Barta and Temple with polynomials for a quadratic-plus-quartic potential in a disc

(a) A particle in the unit disc, with ψ = 0 on the boundary, has H = −∇² + V with V = −20r² − 8r⁴ (ħ²/2m = 1). E₀ is its lowest energy with angular momentum ℓ = 1. Enclose E₀.
(b) As in (a), with V = −20r² − 12r⁴.
(c) As in (a), with V = −20r² − 20r⁴.

Bounds are rounded outwards (lower ones down, upper ones up), the second level without V is rounded down, and energy variances are rounded up. Gaps and percentages come from the rounded numbers as printed.

(a) Writing ψ = re^(iθ)f(r) makes f a radial function in 4 dimensions, with ∇²f = f″ + 3f′/r and weight r³.

If f > 0 inside, Barta's inequality gives E₀ ≥ inf U, where U = Hf/f.

For f = (1 − r²)(1 − r²/4) = 1 − 5r²/4 + r⁴/4, Hf = 10 − 26r² + 17r⁴ + 5r⁶ − 2r⁸, and
  (2 − r)(1 − r)(1 + r)(2 + r)(U − 19/5) = 124/5 − 85r² + 321r⁴/5 + 20r⁶ − 8r⁸ = (r² − 1/2)²[r²(12 − 8r²) + 48/5] + (343/5)(r² − 4/7)² ≥ 0
so E₀ ≥ 19/5 = 3.8.

Without V the second level of this sector is j² > 49, with j the second zero of the Bessel function of order 1. As
  V + 28 = 28 − 20r² − 8r⁴ = (1 − r²)(28 + 8r²) ≥ 0
H's second level is E₁ ≥ 49 − 28 = 21 = ρ. If E₁ ≥ ρ, then (H − E₀)(H − ρ) ≥ 0, so a state of mean energy η < ρ and variance σ² gives Temple's bounds η − σ²/(ρ − η) ≤ E₀ ≤ η.

For f = 1 − 3r²/4 − 3r⁴/4 + r⁶/2, (H − 6)f = 5r²/2 − 25r⁴/2 + 18r⁶ − 4r⁸ − 4r¹⁰. Averaging over the normalized measure, ⟨rⁿ⟩ = 4/(n + 4). Then
  ‖f‖² = ⟨1 − 3r²/2 − 15r⁴/16 + 17r⁶/8 − 3r⁸/16 − 3r¹⁰/4 + r¹²/4⟩ = 1 − 1 − 15/32 + 17/20 − 1/16 − 3/14 + 1/16 = 187/1120
  (f, (H − 6)f) = ⟨5r²/2 − 115r⁴/8 + 51r⁶/2 − 55r⁸/8 − 83r¹⁰/4 + 15r¹² + r¹⁴ − 2r¹⁶⟩ = 5/3 − 115/16 + 51/5 − 55/24 − 83/14 + 15/4 + 2/9 − 2/5 = 157/5040
  ‖(H − 6)f‖² = ⟨25r⁴/4 − 125r⁶/2 + 985r⁸/4 − 470r¹⁰ + 404r¹² − 44r¹⁴ − 128r¹⁶ + 32r¹⁸ + 16r²⁰⟩ = 25/8 − 25 + 985/12 − 940/7 + 101 − 88/9 − 128/5 + 64/11 + 8/3 = 823/27720
so η = 6 + (157/5040)/(187/1120) = 10412/1683 and σ² = (823/27720)/(187/1120) − (314/1683)² < 0.144. Thus E₀ ≥ 10412/1683 − 0.144/(21 − 10412/1683) > 6.1768.

So 6.1768 ≤ E₀ ≤ 6.1866, a gap of 0.064% of the kinetic energy (15.4). Numerically (uncertified) E₀ ≈ 6.18551. On the same scale the lower bounds 3.8000 and 6.1768 miss it by 15% and 0.057%, and the upper by 0.0071%.

(b) For f = (1 − r²)(1 + r²/3) = 1 − 2r²/3 − r⁴/3, Hf = 16/3 − 12r² + 4r⁴/3 + 44r⁶/3 + 4r⁸, and
  (1 − r)(1 + r)(3 + r²)(U − 7/3) = 9 − 94r²/3 + 19r⁴/3 + 44r⁶ + 12r⁸ = (r² − 1/2)²(52/3 + 56r² + 12r⁴) + 42(r² − 1/3)² ≥ 0
so E₀ ≥ 7/3 > 2.33333.

For f = (1 − r²)(1 + 7r²/20 − 11r⁴/20) = 1 − 13r²/20 − 9r⁴/10 + 11r⁶/20, Hf = 26/5 + 8r²/5 − 127r⁴/5 + 129r⁶/5 − r⁸/5 − 33r¹⁰/5, and
  (1 − r)(1 + r)(20 + 7r² − 11r⁴)(U − 5) = 4 + 97r² − 418r⁴ + 461r⁶ − 4r⁸ − 132r¹⁰ = (r² − 7/12)²[r²(1 − r²)(290 + 132r²) + 379r²/12 + 197/18] + 715/2592 + 589r²/1728 ≥ 0
so E₀ ≥ 5.

As
  V + 32 = 32 − 20r² − 12r⁴ = (1 − r²)(32 + 12r²) ≥ 0
H's second level is E₁ ≥ 49 − 32 = 17 = ρ.

For f = 1 − 3r²/5 − r⁴ + 3r⁶/5, (H − 5)f = −1/5 + 7r² − 119r⁴/5 + 121r⁶/5 − 36r¹⁰/5. Averaging over the normalized measure, ⟨rⁿ⟩ = 4/(n + 4). Then
  ‖f‖² = ⟨1 − 6r²/5 − 41r⁴/25 + 12r⁶/5 + 7r⁸/25 − 6r¹⁰/5 + 9r¹²/25⟩ = 1 − 4/5 − 41/50 + 24/25 + 7/75 − 12/35 + 9/100 = 379/2100
  (f, (H − 5)f) = ⟨−1/5 + 178r²/25 − 139r⁴/5 + 784r⁶/25 + 337r⁸/25 − 1142r¹⁰/25 + 471r¹²/25 + 36r¹⁴/5 − 108r¹⁶/25⟩ = −1/5 + 356/75 − 139/10 + 1568/125 + 337/75 − 2284/175 + 471/100 + 8/5 − 108/125 = 11/140
  ‖(H − 5)f‖² = ⟨1/25 − 14r²/5 + 1463r⁴/25 − 8572r⁶/25 + 22631r⁸/25 − 28726r¹⁰/25 + 12121r¹²/25 + 8568r¹⁴/25 − 8712r¹⁶/25 + 1296r²⁰/25⟩ = 1/25 − 28/15 + 1463/50 − 17144/125 + 22631/75 − 57452/175 + 12121/100 + 1904/25 − 8712/125 + 216/25 = 157/3500
so η = 5 + (11/140)/(379/2100) = 2060/379 and σ² = (157/3500)/(379/2100) − (165/379)² < 0.0591. Thus E₀ ≥ 2060/379 − 0.0591/(17 − 2060/379) > 5.43024.

So 5.43024 ≤ E₀ ≤ 5.43536, a gap of 0.033% of the kinetic energy (15.5). Numerically (uncertified) E₀ ≈ 5.435106. On the same scale the lower bounds 2.33333, 5.00000 and 5.43024 miss it by 20%, 2.8% and 0.031%, and the upper by 0.0016%.

(c) For f = (1 − r²)(1 + r²/2) = 1 − r²/2 − r⁴/2, Hf = 4 − 8r² − 10r⁴ + 20r⁶ + 10r⁸, and
  (1 − r)(1 + r)(2 + r²)(U − 4/5) = 32/5 − 76r²/5 − 96r⁴/5 + 40r⁶ + 20r⁸ = (r² − 1/2)²(19/5 + 60r² + 20r⁴) + 32(r² − 33/80)² + 1/200 ≥ 0
so E₀ ≥ 4/5 = 0.8.

For f = (1 − r²)(1 + 3r²/5 − 3r⁴/5) = 1 − 2r²/5 − 6r⁴/5 + 3r⁶/5, Hf = 16/5 + 44r²/5 − 204r⁴/5 + 32r⁶ + 12r⁸ − 12r¹⁰, and
  (1 − r)(1 + r)(5 + 3r² − 3r⁴)(U − 57/20) = 7/4 + 497r²/10 − 1869r⁴/10 + 3029r⁶/20 + 60r⁸ − 60r¹⁰ = r²(r² − 7/12)²[(1 − r²)(70 + 60r²) + 451/5] + (245/72)(r² − 99/140)² + 31/640 ≥ 0
so E₀ ≥ 57/20 = 2.85.

As
  V + 40 = 40 − 20r² − 20r⁴ = (1 − r²)(40 + 20r²) ≥ 0
H's second level is E₁ ≥ 49 − 40 = 9 = ρ.

For f = 1 − 3r²/16 − 27r⁴/16 + 7r⁶/8, (H − 4)f = −5/2 + 85r²/4 − 103r⁴/2 + 34r⁶ + 65r⁸/4 − 35r¹⁰/2. Averaging over the normalized measure, ⟨rⁿ⟩ = 4/(n + 4). Then
  ‖f‖² = ⟨1 − 3r²/8 − 855r⁴/256 + 305r⁶/128 + 645r⁸/256 − 189r¹⁰/64 + 49r¹²/64⟩ = 1 − 1/4 − 855/512 + 61/64 + 215/256 − 27/32 + 49/256 = 113/512
  (f, (H − 4)f) = ⟨−5/2 + 695r²/32 − 3281r⁴/64 + 359r⁶/64 + 923r⁸/8 − 7871r¹⁰/64 + 359r¹²/64 + 175r¹⁴/4 − 245r¹⁶/16⟩ = −5/2 + 695/48 − 3281/128 + 359/160 + 923/24 − 7871/224 + 359/256 + 175/18 − 49/16 = −2249/80640
  ‖(H − 4)f‖² = ⟨25/4 − 425r²/4 + 11345r⁴/16 − 9435r⁶/4 + 4016r⁸ − 21791r¹⁰/8 − 2523r¹²/2 + 5815r¹⁴/2 − 14815r¹⁶/16 − 2275r¹⁸/4 + 1225r²⁰/4⟩ = 25/4 − 425/6 + 11345/32 − 1887/2 + 4016/3 − 3113/4 − 2523/8 + 5815/9 − 2963/16 − 2275/22 + 1225/24 = 145/3168
so η = 4 + (−2249/80640)/(113/512) = 137882/35595 and σ² = (145/3168)/(113/512) − (4498/35595)² < 0.192. Thus E₀ ≥ 137882/35595 − 0.192/(9 − 137882/35595) > 3.8361.

So 3.8361 ≤ E₀ ≤ 3.8737, a gap of 0.24% of the kinetic energy (16.0). Numerically (uncertified) E₀ ≈ 3.87155. On the same scale the lower bounds 0.8000, 2.8500 and 3.8361 miss it by 19%, 6.4% and 0.22%, and the upper by 0.013%.